Testing the textbook uncertainty estimate for a Coulomb potential with a 1/r⁶ core in two dimensions

(a) A particle in two dimensions has H = −∇² + V with V = 1/r⁶ − 4/r (ħ²/2m = 1). E₀ is its lowest energy with angular momentum ℓ = 3. The kinetic energy here is at least 16/⟨r²⟩. Let C be the minimum over s > 0 of F = 16/s² + V(s). Prove or refute the claim E₀ ≥ C.
(b) As in (a), with V = 4/r⁶ − 4/r.

Bounds, including those on C, are rounded outwards (lower ones down, upper ones up). Gaps and percentages come from the rounded numbers as printed.

(a) Writing ψ = r³e^(3iθ)f(r) makes f a radial function in 8 dimensions, with ∇²f = f″ + 7f′/r and weight r⁷.

Jensen's inequality would settle it if V were convex in r², but −4/r is concave in it. Here F = −4/s + 16/s² + 1/s⁶, and
  s⁶(F + 1/4) = s⁶/4 − 4s⁵ + 16s⁴ + 1 = (1/4)s⁴(s − 8)² + 1 ≥ 0
while F(8) = −1/2 + 1/4 + 1/262144 < −0.2499. So C is at most that, and at least −1/4 = −0.25.

Take f = φ = e^(−r/2)/√r, so that f′/φ = −1/2 − 1/(2r). Averaging over the normalized φ², ⟨rⁿ⁺¹⟩/⟨rⁿ⟩ = n + 7, so ⟨1/r⁶⟩ = 1/720, ⟨1/r²⟩ = 1/30 and ⟨1/r⟩ = 1/6. Then
  kinetic = ⟨1/4 + 1/(2r) + 1/(4r²)⟩ = 1/4 + 1/12 + 1/120 = 41/120
  potential = ⟨−4/r + 1/r⁶⟩ = −2/3 + 1/720 = −479/720
and E₀ ≤ 41/120 − 479/720 = −233/720 < −0.3236. That is less than C, so the claim is false.

A valid lower bound. For real W(r), integrating ‖f′ + Wf‖² by parts gives H = A†A + U, with A = d/dr + W and U = V + div W − W², where div W = W′ + 7W/r (it is enough to treat f that vanish near r = 0). As A†A ≥ 0, E₀ ≥ inf U, and a number lies under U if the difference can be written with no negative term. With W = a, U = −a² + (7a − 4)/r + 1/r⁶, and inf U is largest near a = 0.571. For W = 57/100,
  div W = 399/(100r) and W² = 3249/10000
  U = −3249/10000 − 1/(100r) + 1/r⁶
  r⁶(U + 131/400) = 13r⁶/5000 − r⁵/100 + 1 = r(r − 7/2)²(13r³/5000 + 41r²/5000 + 511r/20000 + 49/625) + (3773/16000)(r − 112/55)² + 761/34375 ≥ 0
so E₀ ≥ −131/400 = −0.3275.

So −0.3275 ≤ E₀ ≤ −0.3236, a gap of 1.2% of the binding energy. Numerically (uncertified) E₀ ≈ −0.32617. On the same scale the lower bound misses it by 0.41%, and the upper by 0.79%. C ≈ −0.25000 lies above the numerical E₀ by 23% of that scale.

(b) Jensen's inequality would settle it if V were convex in r², but −4/r is concave in it. Here F = −4/s + 16/s² + 4/s⁶, and
  s⁶(F + 1/4) = s⁶/4 − 4s⁵ + 16s⁴ + 4 = (1/4)s⁴(s − 8)² + 4 ≥ 0
while F(8) = −1/2 + 1/4 + 1/65536 < −0.24998. So C is at most that, and at least −1/4 = −0.25.

Take f = φ = r^(1/5) e^(−3r/5), so that f′/φ = 1/(5r) − 3/5. Averaging over the normalized φ², ⟨rⁿ⁺¹⟩/⟨rⁿ⟩ = (5n + 42)/6, so ⟨1/r⁶⟩ = 9/27676, ⟨1/r²⟩ = 9/296 and ⟨1/r⟩ = 6/37. Then
  kinetic = ⟨9/25 − 6/(25r) + 1/(25r²)⟩ = 9/25 − 36/925 + 9/7400 = 477/1480
  potential = ⟨−4/r + 4/r⁶⟩ = −24/37 + 9/6919 = −4479/6919
and E₀ ≤ 477/1480 − 4479/6919 < −0.32505. That is less than C, so the claim is false.

A valid lower bound. With W = b + a/r³, U = −b² + (7b − 4)/r − 2ab/r³ + 4a/r⁴ + (4 − a²)/r⁶, and inf U is largest near a = −0.391 and b = 0.570. For W = 57/100 − 19/(50r³),
  div W = 399/(100r) − 38/(25r⁴) and W² = 3249/10000 − 1083/(2500r³) + 361/(2500r⁶)
  U = −3249/10000 − 1/(100r) + 1083/(2500r³) − 38/(25r⁴) + 9639/(2500r⁶)
  r⁶(U + 163/500) = 11r⁶/10000 − r⁵/100 + 1083r³/2500 − 38r²/25 + 9639/2500 = (r − 3)²[r(r − 7)²(11r/10000 + 3/250) + (153/2800)(r − 14/5)² + 2041r²/70000] + 163r²/10000 + 81r/2500 ≥ 0
so E₀ ≥ −163/500 = −0.326.

So −0.32600 ≤ E₀ ≤ −0.32505, a gap of 0.29% of the binding energy. Numerically (uncertified) E₀ ≈ −0.325314. On the same scale the lower bound misses it by 0.21%, and the upper by 0.081%. C ≈ −0.249985 lies above the numerical E₀ by 23% of that scale.